Is there a gap in a qubit chain with the moves 0100 ↔ 1111 and 1000 ↔ 1001?

Each site of an infinite chain has the states |0⟩, |1⟩, and H = Σhᵢ, where hᵢ acts on 4 consecutive sites as P₁ + P₂ + 2P₃, with orthogonal projectors on
P₁: |0100⟩ − |1111⟩
P₂: 3|1000⟩ + |1001⟩
P₃: |0101⟩
Bound Δ, the infimum of the positive spectrum over all finite defects and domain walls between zero-energy states.

All bounds are rounded outwards (lower ones down, upper ones up). The percentage width comes from the printed bounds.

Up to period 3, the repeating patterns on which no term acts are 0 and 011.

Upper bounds. H maps a finite defect in such patterns only to other shapes and positions of it, and any positive level among these is at least Δ. A search of hundreds of defects for low levels gave these examples:
- …000 101101… cannot move. On it H = 2.
- …000 1100 011011… and …000 11001 110110… form a closed class, which stays in place. On it 10H = [[9,3], [3,1]]. Here there is 1 zero mode, and the next level is 1.
- …000 110 011011… and …000 11000 101101… form a closed class, which stays in place. On it 10H = [[1,3], [3,29]]. Here the lowest level is (15 − √205)/10 ≤ 0.06822.
- …000 110001 110110… reaches more than 1000 shapes. Keeping 3, 10, 40, 200, 1000 of them, always adding the narrowest neighbour (widths up to 8, 9, 11, 13, 16), and minimizing ⟨H²⟩/⟨H⟩, which ignores zero modes, gives Δ ≤ 0.345, 0.0824, 0.0260, 0.0238, 0.0236.

On 5 sites, h₁+h₂ splits the strings on which it acts into connected classes:
00100 01111 (and 3 more with this spectrum): [[1,−1], [−1,1]]/2, eigenvalues 0, 1
00101 (and 3 more with this spectrum): 2
01000 01001 10100 11110 11111: [[14,3,0,−5,0], [3,6,0,0,−5], [0,0,5,0,−5], [−5,0,0,5,0], [0,−5,−5,0,10]]/10, characteristic polynomial x(80x⁴ − 320x³ + 420x² − 200x + 29), eigenvalues 0, 0.263, 0.545, 1.46, 1.74

On 7 sites, h₁+h₂+h₃+h₄ has these lowest classes:
0001000 0001001 0010100 0011110 0011111: [[14,3,0,−5,0], [3,6,0,0,−5], [0,0,25,0,−5], [−5,0,0,5,0], [0,−5,−5,0,10]]/10, characteristic polynomial 80x⁵ − 480x⁴ + 980x³ − 800x² + 229x − 18, eigenvalues 0.126, 0.337, 1.16, 1.71, …
the 11 strings connected to 0010000: eigenvalues 0.0984, 0.132, 0.277, 0.341, …
the 24 strings connected to 0100000: eigenvalues 0.00359, 0.0825, 0.246, 0.250, …
1000000 1000001 1001000 1001001 1010100 1011110 1011111: [[9,0,3,0,0,0,0], [0,9,0,3,0,0,0], [3,0,15,3,0,−5,0], [0,3,3,7,0,0,−5], [0,0,0,0,25,0,−5], [0,0,−5,0,0,5,0], [0,0,0,−5,−5,0,10]]/10, eigenvalues 0.117, 0.324, 0.836, 0.885, …
1000100 1000111 1001100 1001111: [[14,0,3,−5], [0,9,0,3], [3,0,1,0], [−5,3,0,6]]/10, characteristic polynomial x(x − 1)(2x² − 4x + 1), eigenvalues 0, (2 − √2)/2, 1, (2 + √2)/2
1000101 1001101: [[29,3], [3,1]]/10, characteristic polynomial 5x² − 15x + 1, eigenvalues (15 − √205)/10, (15 + √205)/10
1100000 1100100 1101111: [[9,3,0], [3,6,−5], [0,−5,5]]/10, characteristic polynomial x(20x² − 40x + 19), eigenvalues 0, (10 − √5)/10, (10 + √5)/10

Lower bounds. Let εₘ be the least nonzero level of m consecutive terms with open ends. Terms more than 3 apart commute, so their products are ≥ 0, and ‖h‖ ≤ 2. Squaring the block and adding its translates, as Knabe did, then gives Δ ≥ (mεₘ − 3² × 2)/(m − 3), which no length below makes positive. More flexibly, a semidefinite program makes Σᵢⱼhᵢhⱼ/(m − |i − j|) − γΣhᵢ/m + Y⊗1 − 1⊗Y ≥ 0 on the block, where Y acts on the excited states of m − 1 terms, within each class of strings that they connect. Over all translates Y cancels and only distant products are missing, so H² ≥ γH and Δ ≥ γ.
m | largest matrix | εₘ ≥ | in the class of | unknowns in Y | γ | seconds
4 | 24 | 0.00358 | 0100000 | 92 | fails (≈ −0.80) | 0.08
5 | 50 | 0.0165 | 10000100 | 459 | fails (≈ −0.35) | 0.3
6 | 103 | 0.0165 | 110000100 | 1955 | fails (≈ −0.11) | 3
7 | 210 | 0.0165 | 0110000100 | 8247 | 0.00979 | 118
8 | 424 | 0.0165 | 00110000100 | – | not run | 0.2

What mattered at m = 7. Each version of that inequality is limited by a worst block state (uncertified), whose products at distance 0, 1, … add up to about the best γ, in units of its energy. With Y = 0 it has 15, 10, 20, 25, 7, 13, 10% of its energy on successive terms (averaged over degenerate states), whereas Y forces equal shares.
version | % of its energy in the leading parts of h | products by distance | γ
Y = 0 | P₂: 60, P₃: 40 | 1.396, ≈0, ≈0, −2.296, ≈0, ≈0, ≈0 | none
no products beyond distance 3 | P₁: 66, P₂: 21, P₃: 13 | 1.133, −0.121, −0.546, −0.695 | none
full | P₁: 71, P₂: 26, P₃: 3 | 1.0334, −0.2106, −0.1818, −0.6628, 0.0249, 0.0046, 0.0021 | 0.00979

So 0.00979 ≤ Δ ≤ 0.0236, a width of 59% of the upper bound.